The anatomy of a DQG certificate for FCS⁺, (8e, 6o)

The model geometry is linear, with these bond lengths in Å: C–F 1.21; C–S 1.49. H is the Coulomb Hamiltonian of 8 electrons in the 6 natural orbitals of a ¹A₁ CASSCF/cc-pVDZ solution, with 11 inner orbitals (9 a₁, 1 b₁, 1 b₂) kept full. This finite model is defined by its integrals in double precision, and its lower bounds say nothing about the continuum.

Orbitals (C2v labels; main atomic weights):
1 (b₁), 2 (b₂): F 2pπ
3 (b₁), 4 (b₂): π(C–S); S 3p 63%, C 2p 33%
5 (b₁), 6 (b₂): π*(C–S); C 2p 57%, S 3p 35%

The determinant Φ with occupations |222200⟩ lies at −534.4629 hartree. E is H's lowest singlet eigenvalue, in millihartree (mEh) from there, and −E will be called the correlation energy. Which spin and symmetry blocks of the D, Q and G conditions carry the lower bound, and which squares hold its slack?

Energy bounds are rounded outwards (lower ones down, upper ones up). The gaps and percentages that follow come from the printed numbers, except the channels' shares in Φ and Ψ, which are rounded to add up to 100%.

⟨H⟩ is linear in the one- and two-electron density matrices (the moments), so its minimum under conditions that every state obeys is a lower bound, here certified in interval arithmetic. The minimizing moments are called the optimum. With annihilators a, occupations n = a†a and their total N, ⟨B†B⟩ ≥ 0 for any linear combination B of monomials aa (D), a†a† (Q) or a†a (G). For aaa (T1) or a†aa (T2), the three-electron terms cancel in ⟨B†B + BB†⟩ ≥ 0. T2′ is ⟨B†B + CC†⟩ ≥ 0, where C is of type a†aa and B adds single annihilators to it. The moments are spin-invariant, and obey the sum rules ⟨X(N − 8)⟩ = ⟨XS_z⟩ = 0 for X = 1 or a†a. So the 8 electrons form 10 singlet and 18 triplet pairs, and the 4 holes 3 and 3. The singlet operators are P(p,q) = (a_p↑a_q↓ + a_q↑a_p↓)/√2, P(p,p) = a_p↑a_p↓ and C(p,q) = (a†_p↑a_q↑ + a†_p↓a_q↓)/√2, and the triplets are represented by R(p,q) = a_p↑a_q↑ and M(p,q) = a†_p↑a_q↓. Each condition thus splits into a singlet and a triplet channel, which are matrices with a row for each operator.

Full CI (57 ¹A₁ functions) gives a state Ψ with the leading weights |222200⟩ 0.932, |221111⟩ 0.025, |220220⟩ 0.018, |222002⟩ 0.018, |112211⟩ 0.0021, |220022⟩ 0.00098 and occupations 1.996, 1.996, 1.934, 1.934, 0.070, 0.070. Ψ proves E ≤ −71.570 and is numerically exact, so a lower bound's gap to that is its own slack. DQG gives E ≥ −74.25 in 0.05 s, a gap of 2.68 mEh, or 3.7% of the correlation energy.

The multipliers found write H − L = Σ w B†B, with L the bound and w ≥ 0 in mEh, up to the sum rules and the spin average. So in Φ the squares add up to −L = 74.25 mEh. These are the largest, with the leading terms of each normalized B (all such details are uncertified).
block | terms of B that annihilate Φ | its other terms | w | ⟨B†B⟩ in Φ | product
G singlet A₁ | 0.54 C(3,5) − 0.54 C(4,6) − 0.38 C(1,5) + … | 0.16 C(5,3) − 0.16 C(6,4) + 0.15 C(3,3) + 0.15 C(4,4) − 0.14 C(1,1) + … | 629 | 0.055 | 34.6
G singlet A₁ | 0.57 C(1,5) + 0.57 C(2,6) + 0.38 C(3,5) + … | 0.11 C(5,3) − 0.11 C(6,4) + 0.04 C(5,1) + 0.04 C(6,2) + … | 737 | 0.029 | 21.4
G triplet A₁ | 0.62 M(3,5) − 0.62 M(4,6) + 0.27 M(1,5) + … | −0.11 M(5,3) + 0.11 M(6,4) + … | 193 | 0.027 | 5.21
Q singlet A₁ | 0.61 P†(3,3) + 0.61 P†(4,4) + 0.32 P†(1,3) + … | 0.10 P†(5,5) + 0.10 P†(6,6) | 163 | 0.021 | 3.42
That is 87% of the sum.

In Ψ they add up to the gap, and the bound would be exact if every B annihilated Ψ. These are the largest there.
block | terms of B that annihilate Φ | its other terms | w | ⟨B†B⟩ in Ψ | product
G singlet A₁ | 0.54 C(3,5) − 0.54 C(4,6) − 0.38 C(1,5) + … | 0.16 C(5,3) − 0.16 C(6,4) + 0.15 C(3,3) + 0.15 C(4,4) − 0.14 C(1,1) + … | 629 | 0.0018 | 1.13
G singlet A₁ | 0.57 C(1,5) + 0.57 C(2,6) + 0.38 C(3,5) + … | 0.11 C(5,3) − 0.11 C(6,4) + 0.04 C(5,1) + 0.04 C(6,2) + … | 737 | 0.00075 | 0.553
G singlet A₁ | 0.60 C(3,5) + 0.60 C(4,6) + 0.28 C(1,5) + … | −0.18 C(3,3) + 0.18 C(4,4) − 0.12 C(1,1) + 0.12 C(2,2) + … | 230 | 0.0010 | 0.230
G singlet A₂ | 0.60 C(3,6) − 0.60 C(4,5) + 0.28 C(1,6) + … | 0.01 C(5,4) − 0.01 C(6,3) | 230 | 0.0010 | 0.230
That is 80% of the sum.

Each channel's share of those two sums, over all its squares before rounding, and the bound without it:
channel | rows | in Φ | in Ψ | E ≥ without it | factor on the gap
D singlet | 21 | 3% | 2% | −74.92 | ×1.25
D triplet | 15 | < 1% | < 1% | −74.25 | ×1.00
Q singlet | 21 | 10% | 5% | −84.47 | ×4.81
Q triplet | 15 | 2% | 4% | −82.47 | ×4.07
G singlet | 36 | 76% | 83% | −240.7 | ×63.1
G triplet | 36 | 9% | 6% | −75.52 | ×1.47

Without the G singlet, the optimum violates G, for example on orbitals 3, 4 [π(C–S)] and 5, 6 [π*(C–S)]. Take B₁ = a†₆↓a₄↓, B₂ = a†₅↑a₃↑ and B₃ = a†₄↑a₆↑.
rounded mean of | Ψ | optimum
B₁†B₁ = n₄↓(1−n₆↓) = n₄↓ − n₄↓n₆↓ | 0.964 | 0.871
B₂†B₂ = n₃↑(1−n₅↑) = n₃↑ − n₃↑n₅↑ | 0.964 | 0.871
B₃†B₃ = (1−n₄↑)n₆↑ = n₆↑ − n₄↑n₆↑ | 0.032 | 0.128
B₁†B₂ = a†₄↓a₆↓a†₅↑a₃↑ = −a†₄↓a†₅↑a₆↓a₃↑ | −0.017 | −0.005
B₁†B₃ = a†₄↓a₆↓a†₄↑a₆↑ = a†₄↑a†₄↓a₆↓a₆↑ | −0.134 | −0.327
B₂†B₃ = a†₃↑a₅↑a†₄↑a₆↑ = a†₃↑a†₄↑a₆↑a₅↑ | 0.062 | 0.327
For B = B₁ − B₂ + 2B₃, the last column gives ⟨B†B⟩ = 0.871 + 0.871 + 4×0.128 + 2×0.005 − 4×0.327 − 4×0.327 = −0.352, against 1.306 in Ψ.

Without the Q singlet, the optimum violates Q, for example on orbitals 3 [π(C–S)] and 5 [π*(C–S)]. Take B₁ = a†₅↑a†₅↓ and B₂ = a†₃↑a†₃↓.
rounded mean of | Ψ | optimum
B₁†B₁ = (1−n₅↑)(1−n₅↓) = 1 − n₅↑ − n₅↓ + n₅↑n₅↓ | 0.951 | 0.938
B₂†B₂ = (1−n₃↑)(1−n₃↓) = 1 − n₃↑ − n₃↓ + n₃↑n₃↓ | 0.020 | 0.014
B₁†B₂ = a₅↓a₅↑a†₃↑a†₃↓ = a†₃↑a†₃↓a₅↓a₅↑ | −0.134 | −0.156
In the last column the cross term's size exceeds the Cauchy–Schwarz limit √(0.938×0.014) = 0.115. For B = B₁ + 5B₂, ⟨B†B⟩ = 0.938 + 25×0.014 − 10×0.156 = −0.272, against 0.111 in Ψ.

Without the Q triplet, the optimum violates Q, for example on orbitals 1, 2 [F 2pπ]. For B = a†₁↑a†₂↑, B†B = (1−n₁↑)(1−n₂↑) = 1 − n₁↑ − n₂↑ + n₁↑n₂↑ has the mean 0.001 in Ψ, but −0.004 in that optimum.

Without the G triplet, the optimum violates G, for example on orbitals 3, 4 [π(C–S)] and 5, 6 [π*(C–S)]. Take B₁ = a†₆↑a₄↓, B₂ = a†₅↑a₃↓ and B₃ = a†₃↑a₅↓.
rounded mean of | Ψ | optimum
B₁†B₁ = n₄↓(1−n₆↑) = n₄↓ − n₄↓n₆↑ | 0.9523 | 0.9496
B₂†B₂ = n₃↓(1−n₅↑) = n₃↓ − n₃↓n₅↑ | 0.9523 | 0.9496
B₃†B₃ = (1−n₃↑)n₅↓ = n₅↓ − n₃↑n₅↓ | 0.0205 | 0.0260
B₁†B₂ = a†₄↓a₆↑a†₅↑a₃↓ = −a†₄↓a†₅↑a₆↑a₃↓ | −0.0074 | −0.0083
B₁†B₃ = a†₄↓a₆↑a†₃↑a₅↓ = a†₃↑a†₄↓a₆↑a₅↓ | −0.0276 | −0.0502
B₂†B₃ = a†₃↓a₅↑a†₃↑a₅↓ = −a†₃↑a†₃↓a₅↓a₅↑ | 0.1337 | 0.1534
For B = B₁ − 3B₂ + 17B₃, the last column gives ⟨B†B⟩ = 0.9496 + 9×0.9496 + 289×0.0260 + 6×0.0083 − 34×0.0502 − 102×0.1534 = −0.2938, against 0.9161 in Ψ.

Without the D singlet, the optimum violates D, for example on orbitals 3 [π(C–S)] and 5, 6 [π*(C–S)]. Take B₁ = a₃↓a₃↑, B₂ = a₅↓a₅↑ and B₃ = a₆↓a₆↑.
rounded mean of | Ψ | optimum
B₁†B₁ = n₃↑n₃↓ | 0.9538 | 0.9521
B₂†B₂ = n₅↑n₅↓ | 0.0210 | 0.0222
B₃†B₃ = n₆↑n₆↓ | 0.0210 | 0.0222
B₁†B₂ = a†₃↑a†₃↓a₅↓a₅↑ | −0.1337 | −0.1475
B₁†B₃ = a†₃↑a†₃↓a₆↓a₆↑ | −0.0170 | −0.0435
B₂†B₃ = a†₅↑a†₅↓a₆↓a₆↑ | 0.0047 | −0.0012
For B = B₁ + 5B₂ + 2B₃, the last column gives ⟨B†B⟩ = 0.9521 + 25×0.0222 + 4×0.0222 − 10×0.1475 − 4×0.0435 − 20×0.0012 = −0.0771, against 0.2518 in Ψ.

Dropping a single symmetry block of G gives these lower bounds, and factors on the gap.
symmetry | rows | singlet | triplet
A₁ | 18 | −240.7 (×63.1) | −75.52 (×1.47)
A₂ | 18 | −77.87 (×2.35) | −74.27 (×1.01)

Adding three-index channels to DQG, one at a time:
added | rows | E ≥ | gap closed | seconds
T1 doublet | 70 | −73.85 | 15% | 0.08
T1 quartet | 20 | −74.25 | 0% | 0.05
T2′ doublet | 222 | −72.238 | 75% | 0.3
T2′ quartet | 90 | −73.65 | 22% | 0.08
all four | 402 | −72.238 | 75% | 0.4